Ground state of 8 particles with the Riesz repulsion 1/r² in a 3D quartic trap

8 identical classical particles move in 3 dimensions, each with the energy U = ρ⁴/4 at distance ρ from the centre. Each of the 28 pairs adds v = 1/r², with r the straight-line distance. Enclose the lowest energy E₀ over all configurations.

Bounds are rounded outwards (lower ones down, upper ones up). Gaps come from the printed bounds, and shares of the gap are rounded so that they add up.

The tangent in r² at r = 1.82 gives v ≥ 0.60379 − 0.091142r² (rounded outwards). As Σ_pairs r² ≤ 8 Σρ², each particle is left with U − 0.729136ρ² ≥ −0.53164, and E₀ ≥ 12.65.

The best of 600 numerical descents (point group D4d), with its particles grouped by ρ, and with distances and energies from the unrounded positions:
particles | ρ | nearest r | ΣU | Σv within
8 | 1.237 | 1.454 | 4.6841 | 9.3682
The total, verified and rounded up, gives E₀ ≤ 14.053.

Let K(x, x′) = Σ_m K_m(ρ, ρ′) P_m(cos γ), with Legendre polynomials of the angle γ at the centre. If each K_m is a positive semidefinite form in a few functions of ρ, then Σ_ij K, with i = j included, is a sum of squares. Subtracting it and sharing the one-body terms among the pairs gives E₀ ≥ 28 min [v − 2K(x, x′) + W(x) + W(x′)] with W = [U − K(x, x)]/7. With functions adapted to the trial configuration above, a semidefinite program picks K at sampled positions, and the minimum is then bounded rigorously on small cells, and far out by the growth of U. Its dual, the relaxed optimum, is a pair distribution that no configuration need have. The table gives its (uncertified) particle count and mean ρ. Gaps are relative to 8a|v′(a)| = 7.61, with a = 1.45 the median nearest distance.
functions for m = 0, 1, … | relaxed optimum | lower bound | gap | seconds
3 1 | 8 at 1.2 | 12.64 | 19% | 4.9
3 1 1 1 | 8 at 1.22 | 13.812 | 3.2% | 4.7
4 2 2 1 1 | 8 at 1.24 | 13.994 | 0.78% | 6.4
4 3 2 2 1 1 1 | 8 at 1.23 | 13.994 | 0.78% | 6.8
5 3 3 3 2 2 1 1 1 | 8 at 1.24 | 14.007 | 0.60% | 8.8

A harmonic costs nothing on a thin shell where its own sum vanishes. On the trial's largest row, the unrounded angles give Σ_ij P_m(cos γ) = 0, 0.08, 0, 8.6, 22.16, 4.35, 4.26, 1.84 for m = 1 to 8. Of the best kernel's gap of 0.046 (with shares from unrounded values), 66% is the trial's Σ_ij K, led by m = 7 (44%) and m = 2 (22%). Passing from sampled positions to whole cells loses 2%, and the rest is pairs above the minimum.

In all, 14.007 ≤ E₀ ≤ 14.053, a gap of 0.60% against the tangent's 18%.